A one-dimensional complex A₂BC with contact forces

The real line holds two bosons A of mass 9 and charge −1, one particle B of mass 5 and charge 1 and one particle C of mass 5 and charge 6. H = Σpᵢ²/2mᵢ + Σgᵢⱼδ(xᵢ − xⱼ) over six pairs (ħ = 1), with the charges' products g(AA) = 1, g(AB) = −1, g(AC) = −6 and g(BC) = 6. Is A₂BC stable, and where is the bottom E of its spectrum?

Decimal bounds are rounded outwards (lower ones down, upper ones up). Percentages come from the printed bounds.

A pair of reduced mass μ has the cusp exp(−κ|x|), with κ = −μg: κ(AA) = −1 × 9/2 = −9/2, κ(AB) = 1 × 45/14 = 45/14, κ(AC) = 6 × 45/14 = 135/7 and κ(BC) = −6 × 5/2 = −15. So AB is bound at −½ × 45/14 × 1 = −45/28 and AC is bound at −½ × 135/7 × 6 = −405/7.

Hall–Post: the internal kinetic energy is the sum of the pairs' relative ones with weights (mᵢ + mⱼ)/28, and each weight divides that pair's energy. Dropping the AA and BC repulsion leaves E ≥ −2 × (45/28)/(1/2) − 2 × (405/7)/(1/2) = −1665/7 ≥ −237.8572.

Barta: E is at least the least Hψ/ψ of any positive ψ. The product ψ of the six cusps cancels every δ, and decays in each gap at the rate a = Σκ of the pairs spanning it. With vᵢ = −∂ᵢ ln ψ/mᵢ, the six orderings up to reflection have
ordering | a | v | Hψ/ψ = −Σ½mv²
AABC | 18, 45, 165/7 | −2, −3, 30/7, 33/7 | −18 − 81/2 − 2250/49 − 5445/98 = −7839/49
AACB | 18, 45, −60/7 | −2, −3, 75/7, −12/7 | −18 − 81/2 − 28125/98 − 360/49 = −17289/49
ABAC | 18, 3, 165/7 | −2, 3, −16/7, 33/7 | −18 − 45/2 − 1152/49 − 5445/98 = −837/7
ABCA | 18, 3, 18 | −2, 3, −3, 2 | −18 − 45/2 − 45/2 − 18 = −81
ACAB | 18, 3, −60/7 | −2, 3, 9/7, −12/7 | −18 − 45/2 − 729/98 − 360/49 = −387/7
BAAC | −60/7, 3, 165/7 | 12/7, −9/7, −16/7, 33/7 | −360/49 − 729/98 − 1152/49 − 5445/98 = −657/7
The least value, in AACB, proves E ≥ −17289/49 ≥ −352.8368. The rate between B and A₂C is −60/7, so ψ is not normalizable and is no trial state.

The v need not be a gradient. Squaring ∂ᵢ + mᵢvᵢ proves E ≥ −max Σ½mv² whenever the separation speeds of two neighbours, before and after their exchange, add up to at least −2g: −2 for AA, 2 for AB, 12 for AC and −12 for BC. The optimum rounds to this, with v reversed and negated in mirror images.
ordering | v | Σ½mv²
AABC | −1.91, −1.54, 4.59, 1.62 | 86.3199
AACB | −1.2, −2.2, 6.12, 0 | 121.896
ABAC | −2.04, 1.59, −1.79, 5.3 | 109.6909
ABCA | −3.01, 2.93, −2.45, 2.74 | 111.02315
ACAB | −3.68, 0, 3.68, 0 | 121.8816
BAAC | 0, −1.2, −2.2, 6.12 | 121.896
In BAAC, for instance, BA has −1.2 + 3.63 = 2.43 with ABAC, AA has 2 × (−1) = −2 and AC has 8.32 + 3.68 = 12 with BACA. Hence E ≥ −121.896.

For an upper bound, let the rate in a gap depend freely on the two groups that it separates: a = 21.9 for A–ABC, 0.01 for B–A₂C, 34.4 for C–A₂B, 34.4 for A₂–BC and 21.8 for AB–AC.
ordering | probability | v | Σ½mv² | contacts Σga
AABC | 0.0001 | −73/30, −25/18, 0, 6.88 | 153.7 | 21.9 − 34.4 + 206.4 = 193.9
AACB | 0.2790 | −73/30, −25/18, 6.878, 0.002 | 153.6 | 21.9 − 206.4 + 0.06 = −184.44
ABAC | 0.0001 | −73/30, 0.02, −1.4, 6.88 | 153.8 | −21.9 − 21.8 − 206.4 = −250.1
ABCA | 0.0002 | −73/30, 0.02, −0.02, 73/30 | 53.29 | −21.9 + 130.8 − 131.4 = −22.5
ACAB | 0.4403 | −73/30, 0.02, 2179/900, 0.002 | 53.02 | −131.4 − 130.8 − 0.01 = −262.21
BAAC | 0.2803 | −0.002, −2179/900, −1.4, 6.88 | 153.5 | −0.01 + 21.8 − 206.4 = −184.61
The unrounded entries give E ≤ −109.3956, and sums of 3, 8 and 24 such functions, with identical particles told apart and then symmetrized, give −111.1421, −112.5064 and −112.8095 (1.4 s).

Against E ≤ −112.8095, relative gaps are 111% for Hall–Post, 213% for Barta and 8.1% for the unrounded v, whose bound is −121.8915 (70 ms). Dropping the AA repulsion lowers that to −131.048. Dropping the BC repulsion lowers that to −127.500.

The same bound on the fragments gives thresholds of at least −121.8915 for B + A₂C, −1665/28 for AB + AC, at least −57.8572 for A + ABC, at least −3.1767 for C + A₂B and 0 for A₂ + BC. The upper bound is not below the value for B + A₂C, so stability is left open.